Which occupied and virtual blocks of T1 and T2 matter: the valence electrons of B₂⁻ at 2.55 Å

B₂⁻, with its nuclei 2.55 Å apart along z. We keep 7 electrons in 8 localized ROHF/cc-pVDZ orbitals of the quartet, and freeze the other 4. Filled in the mean field: 1 = s(B1), 2 = s(B2). Half filled: 3 = πx(B1–B2), 4 = πy(B1–B2), 5 = σ(B1–B2). Empty: 6 = πx*(B1–B2), 7 = πy*(B1–B2), 8 = σ*(B1–B2).

H = Σ h_pq E_pq + ½ Σ (pq|rs)(E_pq E_rs − δ_qr E_ps), where E_pq = a_p†a_q + b_p†b_q, and a and b annihilate up and down electrons. Our bounds are for this finite model, defined by these rounded integrals, with h_pq = h_qp, (pq|rs) = (qp|rs) = (rs|pq) and all others zero. Repulsion integrals under 10 were replaced by their mean field. All energies are in millihartree.
h11 = −1934, h22 = −1934, h33 = −1617, h44 = −1617, h55 = −1746, h66 = −1700, h77 = −1700, h88 = −1735, h12 = −50, h15 = −127, h18 = −108, h25 = −127, h28 = 108
(11|11) = 443, (11|22) = 196, (11|33) = 288, (11|44) = 288, (11|55) = 314, (11|66) = 323, (11|77) = 323, (11|88) = 344, (22|22) = 443, (22|33) = 288, (22|44) = 288, (22|55) = 314, (22|66) = 323, (22|77) = 323, (22|88) = 344, (33|33) = 285, (33|44) = 263, (33|55) = 280, (33|66) = 305, (33|77) = 283, (33|88) = 306, (44|44) = 285, (44|55) = 280, (44|66) = 283, (44|77) = 305, (44|88) = 306, (55|55) = 326, (55|66) = 307, (55|77) = 307, (55|88) = 352, (66|66) = 347, (66|77) = 320, (66|88) = 343, (77|77) = 347, (77|88) = 343, (88|88) = 408
(13|13) = 39, (14|14) = 39, (15|15) = 57, (16|16) = 47, (17|17) = 47, (18|18) = 46, (23|23) = 39, (24|24) = 39, (25|25) = 57, (26|26) = 47, (27|27) = 47, (28|28) = 46, (34|34) = 11, (35|35) = 13, (36|36) = 110, (38|38) = 12, (45|45) = 13, (47|47) = 110, (48|48) = 12, (56|56) = 11, (57|57) = 11, (58|58) = 109, (67|67) = 14, (68|68) = 18, (78|78) = 18
(11|15) = −29, (11|18) = 27, (11|25) = 52, (11|36) = 108, (11|47) = 108, (11|58) = 107, (22|15) = 52, (22|25) = −29, (22|28) = −27, (22|36) = −108, (22|47) = −108, (22|58) = −107, (33|15) = 20, (33|18) = 21, (33|25) = 20, (33|28) = −21, (44|15) = 20, (44|18) = 21, (44|25) = 20, (44|28) = −21, (55|15) = 21, (55|18) = 15, (55|25) = 21, (55|28) = −15, (66|15) = 12, (66|18) = 19, (66|25) = 12, (66|28) = −19, (77|15) = 12, (77|18) = 19, (77|25) = 12, (77|28) = −19, (88|12) = 12, (88|15) = 34, (88|18) = 32, (88|25) = 34, (88|28) = −32
(12|15) = 12, (12|18) = 10, (12|25) = 12, (12|28) = −10, (13|16) = 41, (13|68) = 12, (14|17) = 41, (14|78) = 12, (15|18) = 37, (15|28) = −11, (15|36) = −31, (15|47) = −31, (15|58) = −32, (18|25) = 11, (18|36) = 17, (18|47) = 17, (18|58) = 18, (23|26) = −41, (23|68) = 12, (24|27) = −41, (24|78) = 12, (25|28) = −37, (25|36) = 31, (25|47) = 31, (25|58) = 32, (28|36) = 17, (28|47) = 17, (28|58) = 18, (34|67) = 11, (35|68) = 12, (36|47) = 91, (36|58) = 90, (45|78) = 12, (47|58) = 90

We want the energy E of the lowest quartet to within 1.5, using only some blocks of the three-index conditions. A block takes each factor from one class of the mean field's orbitals: occupied (o), {1,2}; singly occupied (s), {3,4,5}; virtual (v), {6,7,8}. The variational 2-RDM (two-electron reduced density matrix) lower bound, or bootstrap, is a semidefinite program. Its unknowns are the one- and two-body moments (expectation values), and it minimizes ⟨H⟩ under conditions that the true state meets. The moments that it finds, the minimizer, need not be those of any state. They can be taken real, and averaged over spin rotations and the changes of orbitals' signs that leave H unchanged. For an open shell, averaging over rotations makes the program smaller but the bound weaker. We start with the sum rules ⟨N⟩ = 7, ⟨E_pq N⟩ = 7⟨E_pq⟩ and ⟨S²⟩ = 15/4, and with ⟨O†O⟩ ≥ 0 for every O that removes two electrons (the P condition), adds two (Q) or moves one (G). At each step we try further conditions, shortlist them, and from that list keep the cheapest that meets the target, or else the cheapest that gains at least half as much as the best. A new block can be a matrix of its own, or share one with other blocks, which adds the entries between them. If it joins the last matrix that we kept, we count only the rise in cost.

For orbital 1, say, α1 = a1†a1, β1 = b1†b1, α1′ = 1 − α1, n1 = E11, m1 = 2 − n1, q1 = n1 − 1, S1 is its spin, and z1, s1 and d1 project on zero, single and double occupation. A configuration lists the number of electrons in each orbital. The upper bound comes from a trial state, here the lowest quartet eigenvector, at −7069.18. Its main configurations, with their weights rounded down, are 22111000 82.3%, 22001110 4.6%, 22010101 1.6%, 22100011 1.6%, 21112000 0.71%, 12112000 0.71%. Numbers are computed in floating point unless they are called proved. Proved bounds are rounded outwards. Unproved energies and gains can be off by 1 in their last digit, as we round them so that they add up. Working uses the printed numbers, an expectation value given without working uses the unrounded moments, and a 0 may be a small number rounded.

Step 1. P, Q and G give −7125.10, which leaves a gap of 55.92. We show a few of the moments, rounded, in units of 10⁻³. We mostly pick ones that differ a lot from the trial state's, or that a test below depends on.
moment | meaning | trial state | minimizer
d6 | πx*(B1–B2) doubly occupied | 10 | 66
d7 | πy*(B1–B2) doubly occupied | 10 | 66
m1 | holes in s(B1) | 75 | 205
m2 | holes in s(B2) | 75 | 205
z2 | s(B2) empty | 24 | 85
S2·S3 | spin correlation of s(B2) and πx(B1–B2) | 4 | 29
S2·S4 | spin correlation of s(B2) and πy(B1–B2) | 4 | 29
Against the trial state, the minimizer changes the terms of H that move no electrons by +90.9. Among the others, it saves most on moving an electron from πx(B1–B2) to πx*(B1–B2) (−20.8), then an electron from πy(B1–B2) to πy*(B1–B2) (−20.8), then two electrons from πx(B1–B2) and πy(B1–B2) to πx*(B1–B2) and πy*(B1–B2) (−11.9).

To find the numbered tests, we scan thousands of simple three-index inequalities at the minimizer, and pick a few that it breaks, favouring short ones with a large estimated gain.

Erdahl's T2 condition is ⟨O†O + OO†⟩ ≥ 0 for any sum O of products of a creator followed by two annihilators. The three-body terms cancel. T2′ extends T2 by letting each of its two squares add its own single annihilators, on any of the same orbitals, to O.
(1) This tests the spins and occupations of s(B2) and πy(B1–B2) with the T2′ operators u = a2E24, v = m2a4 and w = a2E27, writing (u,v) for ⟨u†v + vu†⟩.
(u,u) = ⟨m2 − z2 − 2 S2·S4⟩ = 205 − 85 − 2(29) = 62
(v,v) = ⟨m2 + 2 z2⟩ = 205 + 2(85) = 375
(w,w) = ⟨m2 − z2 − 2 S2·S7⟩ = 205 − 85 − 2(9) = 102
(u,v) = ⟨½ m2 + z2⟩ = ½(205) + 85 = 187.5
(u,w) = ⟨−½ E74m2 + E72E24⟩ = −½(−65) + 3 = 35.5
(v,w) = 0
For O = 4u − 2v − w, (O,O) = 16(62) + 4(375) + 102 − 16(187.5) − 8(35.5) + 4(0) = −690, which is impossible. The trial state gives 208.

(2) This tests the amplitude for moving an electron from πx(B1–B2) to πx*(B1–B2) with the T2′ operators u = b2†a2b3, v = b2†a2b6 and w = α2′a3.
(u,u) = ⟨α2β2′β3 + α2′β2β3′⟩ = ⟨½ m2 − z2 − ⅔ S2·S3⟩ = ½(205) − 85 − ⅔(29) ≈ −1.8, which is already impossible
(v,v) = ⟨α2β2′β6 + α2′β2β6′⟩ = ⟨½ m2 − z2 − ⅔ S2·S6⟩ = ½(205) − 85 − ⅔(9) = 11.5
(w,w) = ⟨α2′α3 + α2′α3′⟩ = ⟨½ m2⟩ = ½(205) = 102.5
(u,v) = ⟨−b6†b3α2′ + b6†b3β2′⟩ = ⟨−⅙ E63m2 + ⅓ E62E23⟩ = −⅙(−65) + ⅓(3) ≈ 11.8
(u,w) = ⟨−a2†b3†b2a3⟩ = ⟨⅔ S2·S3⟩ = ⅔(29) ≈ 19.3
(v,w) = ⟨−a2†b6†b2a3⟩ = ⟨⅙ E63m2 − ⅓ E62E23⟩ = ⅙(−65) − ⅓(3) ≈ −11.8
For O = 5u − 3v − w, (O,O) = 25(−1.8) + 9(11.5) + 102.5 − 30(11.8) − 10(19.3) + 6(−11.8) ≈ −457, which is impossible. The trial state gives 336.

T1 is like T2, but for products of three annihilators.
A condition's cost is its number of Lagrange multipliers: one for an equation or inequality, and r(r + 1)/2 for each spin block with r rows, which makes 6304 for P, Q and G. Its least eigenvalue is that of its matrix at the current minimizer, in the moments' units, with a row for each distinct product of operators. Its gain is the rise in the bound when we add it and solve again.
condition | cost | least eigenvalue | gain
T1 on ooo | 3 | 833 | 0.00
T1 on oos | 84 | 378 | 0.00
T1 on oov | 84 | 8.6 | 0.00
T1 on oss | 192 | 1.0 | 0.00
T1 on osv | 837 | −25 | 0.94
T1 on ovv | 192 | 6.1 | 0.00
T1 on sss | 37 | 14 | 0.00
T1 on ssv | 423 | −15 | 0.35
T1 on svv | 423 | 388 | 0.00
T1 on vvv | 37 | 816 | 0.00
T2 on o†oo | 39 | 6.9 | 0.00
T2 on o†os | 378 | −30 | 1.89
T2 on o†ov | 378 | 1.4 | 0.00
T2 on o†ss | 192 | 7.6 | 0.00
T2 on o†sv | 837 | 377 | 0.00
T2 on o†vv | 192 | 815 | 0.00
T2 on s†oo | 84 | 389 | 0.00
T2 on s†os | 837 | 31 | 0.00
T2 on s†ov | 837 | −13 | 0.14
T2 on s†ss | 423 | 8.1 | 0.00
T2 on s†sv | 1863 | −1.7 | 0.01
T2 on s†vv | 423 | 401 | 0.00
T2 on v†oo | 84 | 819 | 0.00
T2 on v†os | 837 | 371 | 0.00
T2 on v†ov | 837 | −11 | 0.08
T2 on v†ss | 423 | −0.61 | 0.00
T2 on v†sv | 1863 | −38 | 1.26
T2 on v†vv | 423 | −11 | 0.05
We keep T2 on o†os, and the gap falls to 54.03.

Step 2.
moment | meaning | trial state | minimizer
d8 | σ*(B1–B2) doubly occupied | 7 | 43
m1 | holes in s(B1) | 75 | 201
m2 | holes in s(B2) | 75 | 201
m1n6 | holes in s(B1) times electrons in πx*(B1–B2) | 40 | 189
S3·S8 | spin correlation of πx(B1–B2) and σ*(B1–B2) | 7 | 21

(3) This tests the spins and occupations of πx(B1–B2) and σ*(B1–B2) with the T2 operators u = b8†b3a8, v = α8a3 and w = β8a3.
(u,u) = ⟨β3α8β8′ + β3′α8′β8⟩ = ⟨½ n8 − d8 − ⅔ S3·S8⟩ = ½(110) − 43 − ⅔(21) = −2, which is already impossible
(v,v) = ⟨α3α8 + α3′α8⟩ = ⟨½ n8⟩ = ½(110) = 55
(w,w) = ⟨α3β8 + α3′β8⟩ = ⟨½ n8⟩ = ½(110) = 55
(u,v) = ⟨−a3†b8†b3a8⟩ = ⟨⅔ S3·S8⟩ = ⅔(21) = 14
(u,w) = ⟨a3†b8†b3a8⟩ = ⟨−⅔ S3·S8⟩ = −⅔(21) = −14
(v,w) = ⟨α8β8⟩ = ⟨d8⟩ = 43
For O = 2u − v + w, (O,O) = 4(−2) + 55 + 55 − 4(14) + 4(−14) − 2(43) = −96, which is impossible. The trial state gives 105.

From here on we list a block on its own only if its least eigenvalue is negative, and among the six lowest for single blocks. We try only a few shared matrices: up to five that add a block to the last matrix that we kept and, from step 3, up to two that pair new blocks of the other type, T1 or T2. Where there are more to choose from, we compare their least eigenvalues, and favour low ones. We solve with 32 conditions, and list 11.
condition | cost | least eigenvalue | gain
T1 on osv | 837 | −10 | 0.15
T1 on ssv | 423 | −9.7 | 0.14
T2 on s†ov | 837 | −6.2 | 0.04
T2 on v†ov | 837 | −13 | 0.06
T2 on v†sv | 1863 | −36 | 0.83
T2 on v†vv | 423 | −6.6 | 0.00
T2 on o†os and o†ov in one matrix | 1098 | −27 | 8.96
T2 on o†os and o†sv in one matrix | 1917 | −21 | 0.96
T2 on o†os and v†ov in one matrix | 1917 | −13 | 1.63
T2 on o†os and v†ss in one matrix | 1179 | −13 | 0.88
T2 on o†os and v†sv in one matrix | 3483 | −36 | 2.58
We keep T2 on o†os and o†ov in one matrix, and the gap falls to 45.07.

Step 3.
moment | meaning | trial state | minimizer
d6 | πx*(B1–B2) doubly occupied | 10 | 60
m1 | holes in s(B1) | 75 | 207
m2 | holes in s(B2) | 75 | 207
q4 | excess electrons in πy(B1–B2) | −71 | −11
E63E74 | electrons from πx(B1–B2) to πx*(B1–B2) and from πy(B1–B2) to πy*(B1–B2) | −199 | −306

(4) This tests the amplitude for moving a pair from πx(B1–B2) to πy(B1–B2) with the T1 operators u = a4b4a7, v = a3b3a7 and w = a5b5a7.
(u,u) = ⟨α4β4α7 + α4′β4′α7′⟩ = ⟨½ − ½ q4 − ½ s4 + ½ q4n7⟩ = 500 − ½(−11) − ½(909) + ½(−107) = −2.5, which is already impossible
(v,v) = ⟨α3β3α7 + α3′β3′α7′⟩ = ⟨½ − ½ q3 − ½ s3 + ½ q3n7⟩ = 500 − ½(−11) − ½(909) + ½(−4) = 49
(w,w) = ⟨α5β5α7 + α5′β5′α7′⟩ = ⟨½ − ½ q5 − ½ s5 + ½ q5n7⟩ = 500 − ½(50) − ½(898) + ½(19) = 35.5
(u,v) = ⟨a4†b4†b3a3⟩ = ⟨½ E43²⟩ = ½(−50) = −25
(u,w) = ⟨a5†b5†b4a4⟩ = ⟨½ E54²⟩ = ½(−22) = −11
(v,w) = ⟨a5†b5†b3a3⟩ = ⟨½ E53²⟩ = ½(−22) = −11
For O = 2u + v + w, (O,O) = 4(−2.5) + 49 + 35.5 + 4(−25) + 4(−11) + 2(−11) = −91.5, which is impossible. The trial state gives 273.

(5) This tests the amplitude for moving two electrons from πy(B1–B2) and πx*(B1–B2) to πx(B1–B2) and πy*(B1–B2) with the T2 operators u = b6†a4a6, v = b7†a4a7 and w = b6†a3a7.
(u,u) = ⟨α4α6β6′ + α4′α6′β6⟩ = ⟨½ n6 − d6 + ⅔ S4·S6⟩ = ½(141) − 60 + ⅔(−7) ≈ 5.8
(v,v) = ⟨α4α7β7′ + α4′α7′β7⟩ = ⟨½ n7 − d7 + ⅔ S4·S7⟩ = ½(141) − 60 + ⅔(−17) ≈ −0.8, which is already impossible
(w,w) = ⟨α3β6′α7 + α3′β6α7′⟩ = ⟨¼ n6 + ¼ n7 − ¼ q3n6 + ¼ q3n7 − ¼ n6n7 + ⅓ S3·S6 + ⅓ S3·S7 + ⅓ S6·S7⟩ = ¼(141) + ¼(141) − ¼(−107) + ¼(−4) − ¼(103) + ⅓(−17) + ⅓(−7) + ⅓(16) ≈ 68
(u,v) = ⟨−a6†b7†b6a7⟩ = ⟨⅔ S6·S7⟩ = ⅔(16) ≈ 10.7
(u,w) = ⟨a3†a7†a6a4⟩ = ⟨⅙ E34E76 − ⅙ E74E36⟩ = ⅙(−67) − ⅙(97) ≈ −27.3
(v,w) = ⟨−a3†b7†b6a4⟩ = ⟨−⅓ E34E76 − ⅙ E74E36⟩ = −⅓(−67) − ⅙(97) ≈ 6.2
For O = 2u − 2v + w, (O,O) = 4(5.8) + 4(−0.8) + 68 − 8(10.7) + 4(−27.3) − 4(6.2) ≈ −132, which is impossible. The trial state gives 313.

We solve with 33 conditions, and list 12.
condition | cost | least eigenvalue | gain
T1 on osv | 837 | −5.9 | 0.07
T1 on ssv | 423 | −19 | 0.55
T2 on v†ov | 837 | −21 | 0.22
T2 on v†sv | 1863 | −23 | 0.71
T2 on v†vv | 423 | −13 | 0.05
T2 on o†os, o†ov and o†oo in one matrix | 471 | −12 | 0.86
T2 on o†os, o†ov and o†ss in one matrix | 1200 | −9.3 | 1.64
T2 on o†os, o†ov and v†ov in one matrix | 2997 | −21 | 3.07
T2 on o†os, o†ov and v†sv in one matrix | 5103 | −23 | 4.20
T2 on o†os, o†ov and v†vv in one matrix | 1935 | −18 | 1.52
T1 on oos and ssv in one matrix | 858 | −33 | 1.68
T1 on oss and ssv in one matrix | 1155 | −26 | 0.93
We keep T2 on o†os, o†ov and v†ov in one matrix, and the gap falls to 42.00.

Step 4.
moment | meaning | trial state | minimizer
d8 | σ*(B1–B2) doubly occupied | 7 | 38
m1 | holes in s(B1) | 75 | 198
m2 | holes in s(B2) | 75 | 198
S4·S8 | spin correlation of πy(B1–B2) and σ*(B1–B2) | 7 | 18
E63E74 | electrons from πx(B1–B2) to πx*(B1–B2) and from πy(B1–B2) to πy*(B1–B2) | −199 | −314
Against the trial state, the minimizer changes the terms of H that move no electrons by +81.4. Among the others, it saves most on moving two electrons from πx(B1–B2) and πy(B1–B2) to πx*(B1–B2) and πy*(B1–B2) (−20.9), then an electron from πx(B1–B2) to πx*(B1–B2) (−13.7), then an electron from πy(B1–B2) to πy*(B1–B2) (−13.7).

(6) This tests the spins and occupations of πy(B1–B2) and σ*(B1–B2) with the T2 operators u = E84a8 and v = n8a4.
(u,u) = ⟨n8 − d8 − 2 S4·S8⟩ = 101 − 38 − 2(18) = 27
(v,v) = ⟨n8 + 2 d8⟩ = 101 + 2(38) = 177
(u,v) = ⟨−½ n8 − d8⟩ = −½(101) − 38 = −88.5
For O = 2u + v, (O,O) = 4(27) + 177 + 4(−88.5) = −69, which is impossible. The trial state gives 105.

We solve with 32 conditions, and list 10.
condition | cost | least eigenvalue | gain
T1 on osv | 837 | −1.3 | 0.01
T1 on ssv | 423 | −12 | 0.17
T2 on v†sv | 1863 | −15 | 0.45
T2 on o†os, o†ov, v†ov and s†os in one matrix | 4617 | −9.6 | 3.89
T2 on o†os, o†ov, v†ov and s†ov in one matrix | 4617 | −10 | 1.14
T2 on o†os, o†ov, v†ov and s†sv in one matrix | 7533 | −9.3 | 2.07
T2 on o†os, o†ov, v†ov and v†sv in one matrix | 7533 | −24 | 4.32
T2 on o†os, o†ov, v†ov and v†vv in one matrix | 3069 | −16 | 1.33
T1 on oos and ssv in one matrix | 858 | −25 | 0.90
T1 on oov and ssv in one matrix | 858 | −24 | 0.43
We keep T2 on o†os, o†ov, v†ov and s†os in one matrix, and the gap falls to 38.11.

Step 5.
moment | meaning | trial state | minimizer
m1 | holes in s(B1) | 75 | 184
m2 | holes in s(B2) | 75 | 184
E64² | a pair from πy(B1–B2) to πx*(B1–B2) | −3 | 44
E63E74 | electrons from πx(B1–B2) to πx*(B1–B2) and from πy(B1–B2) to πy*(B1–B2) | −199 | −305
E73E64 | electrons from πx(B1–B2) to πy*(B1–B2) and from πy(B1–B2) to πx*(B1–B2) | 202 | 296

(7) This tests the amplitude for moving two electrons from πx(B1–B2) and πy(B1–B2) to πx*(B1–B2) and πy*(B1–B2) with the T2′ operators u = E64a4, v = E37a4 and w = q4a6.
(u,u) = ⟨½ + ½ q4 − ½ s4 − ½ q4n6⟩ = 500 + ½(−39) − ½(905) − ½(−4) = 30
(v,v) = ⟨½ + ½ q3 − ½ q4 − ½ q3q4 − ½ q3n7 + ½ q4n7 − 2 S3·S7⟩ = 500 + ½(−39) − ½(−39) − ½(−26) − ½(−4) + ½(−119) − 2(−9) = 473.5
(w,w) = ⟨1 − s4⟩ = 1000 − 905 = 95
(u,v) = ⟨½ E73E64⟩ = ½(296) = 148
(u,w) = ⟨−E64²⟩ = −44
(v,w) = ⟨−½ E73E46⟩ = −½(26) = −13
For O = 3u − v + w, (O,O) = 9(30) + 473.5 + 95 − 6(148) + 6(−44) − 2(−13) = −287.5, which is impossible. The trial state gives 270.

We solve with 31 conditions, and list 10.
condition | cost | least eigenvalue | gain
T1 on ssv | 423 | −6.2 | 0.04
T2 on v†sv | 1863 | −17 | 0.30
T2 on v†vv | 423 | −5.3 | 0.02
T2 on o†os, o†ov, v†ov, s†os and o†ss in one matrix | 2712 | −18 | 1.43
T2 on o†os, o†ov, v†ov, s†os and o†sv in one matrix | 6237 | −15 | 2.56
T2 on o†os, o†ov, v†ov, s†os and o†vv in one matrix | 2712 | −21 | 1.73
T2 on o†os, o†ov, v†ov, s†os and v†sv in one matrix | 9963 | −21 | 3.73
T2 on o†os, o†ov, v†ov, s†os and v†vv in one matrix | 4203 | −19 | 1.09
T1 on oov and ssv in one matrix | 858 | −22 | 0.22
T1 on oos and ssv in one matrix | 858 | −20 | 0.62
We keep T2 on o†os, o†ov, v†ov, s†os and o†sv in one matrix, and the gap falls to 35.55.

Step 6.
moment | meaning | trial state | minimizer
d8 | σ*(B1–B2) doubly occupied | 7 | 29
m1 | holes in s(B1) | 75 | 176
m2 | holes in s(B2) | 75 | 176
S5·S8 | spin correlation of σ(B1–B2) and σ*(B1–B2) | −3 | −23
E63E74 | electrons from πx(B1–B2) to πx*(B1–B2) and from πy(B1–B2) to πy*(B1–B2) | −199 | −275

(8) This tests the amplitude for moving an electron from σ(B1–B2) to σ*(B1–B2) with the T2 operators u = b8†a5a8, v = b1†a1a8 and w = b2†a2a8.
(u,u) = ⟨α5α8β8′ + α5′α8′β8⟩ = ⟨½ n8 − d8 + ⅔ S5·S8⟩ = ½(92) − 29 + ⅔(−23) ≈ 1.7
(v,v) = ⟨α1β1′α8 + α1′β1α8′⟩ = ⟨½ m1 − z1 + ⅔ S1·S8⟩ = ½(176) − 49 + ⅔(1) ≈ 40
(w,w) = ⟨α2β2′α8 + α2′β2α8′⟩ = ⟨½ m2 − z2 + ⅔ S2·S8⟩ = ½(176) − 49 + ⅔(1) ≈ 40
(u,v) = ⟨−a1†b8†b1a5⟩ = ⟨⅙ E85m1 − ⅓ E81E15⟩ = ⅙(18) − ⅓(−39) = 16
(u,w) = ⟨−a2†b8†b2a5⟩ = ⟨⅙ E85m2 − ⅓ E82E25⟩ = ⅙(−18) − ⅓(39) = −16
(v,w) = ⟨−a1†b2†b1a2⟩ = ⟨⅔ S1·S2⟩ = ⅔(−3) = −2
For O = 3u − v + w, (O,O) = 9(1.7) + 40 + 40 − 6(16) + 6(−16) − 2(−2) ≈ −93, which is impossible. The trial state gives 209.

We solve with 30 conditions, and list 10.
condition | cost | least eigenvalue | gain
T1 on ssv | 423 | −2.3 | 0.01
T2 on v†ss | 423 | −0.59 | 0.00
T2 on v†sv | 1863 | −8.5 | 0.16
T2 on o†os, o†ov, v†ov, s†os, o†sv and o†oo in one matrix | 1443 | −13 | 0.68
T2 on o†os, o†ov, v†ov, s†os, o†sv and o†ss in one matrix | 3468 | −17 | 1.44
T2 on o†os, o†ov, v†ov, s†os, o†sv and o†vv in one matrix | 3468 | −19 | 2.25
T2 on o†os, o†ov, v†ov, s†os, o†sv and v†sv in one matrix | 12393 | −16 | 4.74
T2 on o†os, o†ov, v†ov, s†os, o†sv and v†vv in one matrix | 5337 | −16 | 0.99
T1 on oov and ssv in one matrix | 858 | −17 | 0.18
T1 on oos and ssv in one matrix | 858 | −12 | 0.28
We keep T2 on o†os, o†ov, v†ov, s†os, o†sv and v†sv in one matrix, and the gap falls to 30.81.

Step 7.
moment | meaning | trial state | minimizer
m1 | holes in s(B1) | 75 | 150
m2 | holes in s(B2) | 75 | 150
m1n6 | holes in s(B1) times electrons in πx*(B1–B2) | 40 | 120
m1n7 | holes in s(B1) times electrons in πy*(B1–B2) | 40 | 120
E63E74 | electrons from πx(B1–B2) to πx*(B1–B2) and from πy(B1–B2) to πy*(B1–B2) | −199 | −276
Against the trial state, the minimizer changes the terms of H that move no electrons by +55.0. Among the others, it saves most on moving two electrons from πx(B1–B2) and πy(B1–B2) to πx*(B1–B2) and πy*(B1–B2) (−14.1), then an electron from πx(B1–B2) to πx*(B1–B2) (−9.9), then an electron from πy(B1–B2) to πy*(B1–B2) (−9.9).

We solve with 29 conditions, and list 7.
condition | cost | least eigenvalue | gain
T2 on o†os, o†ov, v†ov, s†os, o†sv, v†sv and o†oo in one matrix | 1929 | −16 | 0.98
T2 on o†os, o†ov, v†ov, s†os, o†sv, v†sv and o†vv in one matrix | 4602 | −16 | 1.64
T2 on o†os, o†ov, v†ov, s†os, o†sv, v†sv and s†ov in one matrix | 10287 | −8.9 | 1.35
T2 on o†os, o†ov, v†ov, s†os, o†sv, v†sv and s†ss in one matrix | 7038 | −9.7 | 1.18
T2 on o†os, o†ov, v†ov, s†os, o†sv, v†sv and s†vv in one matrix | 7038 | −21 | 3.71
T1 on oov and svv in one matrix | 858 | −4.9 | 0.08
T1 on oos and ssv in one matrix | 858 | −4.6 | 0.05
We keep T2 on o†os, o†ov, v†ov, s†os, o†sv, v†sv and s†vv in one matrix, and the gap falls to 27.10.

We stop here, at our limit of seven steps.

These seven additions cost 34758, and fall short of the target. For comparison, P, Q and G would leave 36.28 with all of T1 at a cost of 15792, or 8.25 with all of T2′ at a cost of 164856.

For the member of the multiplet with Sz = S, which S₊ annihilates, instead of the average over rotations, P, Q and G alone would cost 18200 and leave an energy gap of 17.88.

For the conditions that we kept, the Lagrange multipliers write H as a constant plus terms with nonnegative expectation values (a sum-of-squares certificate, too long to print). Rounding them and the trial state, checking in exact arithmetic and rounding the result outwards proves −7096.28 ≤ E ≤ −7069.17.
Evaluating the certificate in the trial state shows where the remaining gap is, rounded so as to add up: 2.78 in P, 3.71 in Q, 8.42 in G and 12.19 in T2 on o†os, o†ov, v†ov, s†os, o†sv, v†sv and s†vv in one matrix.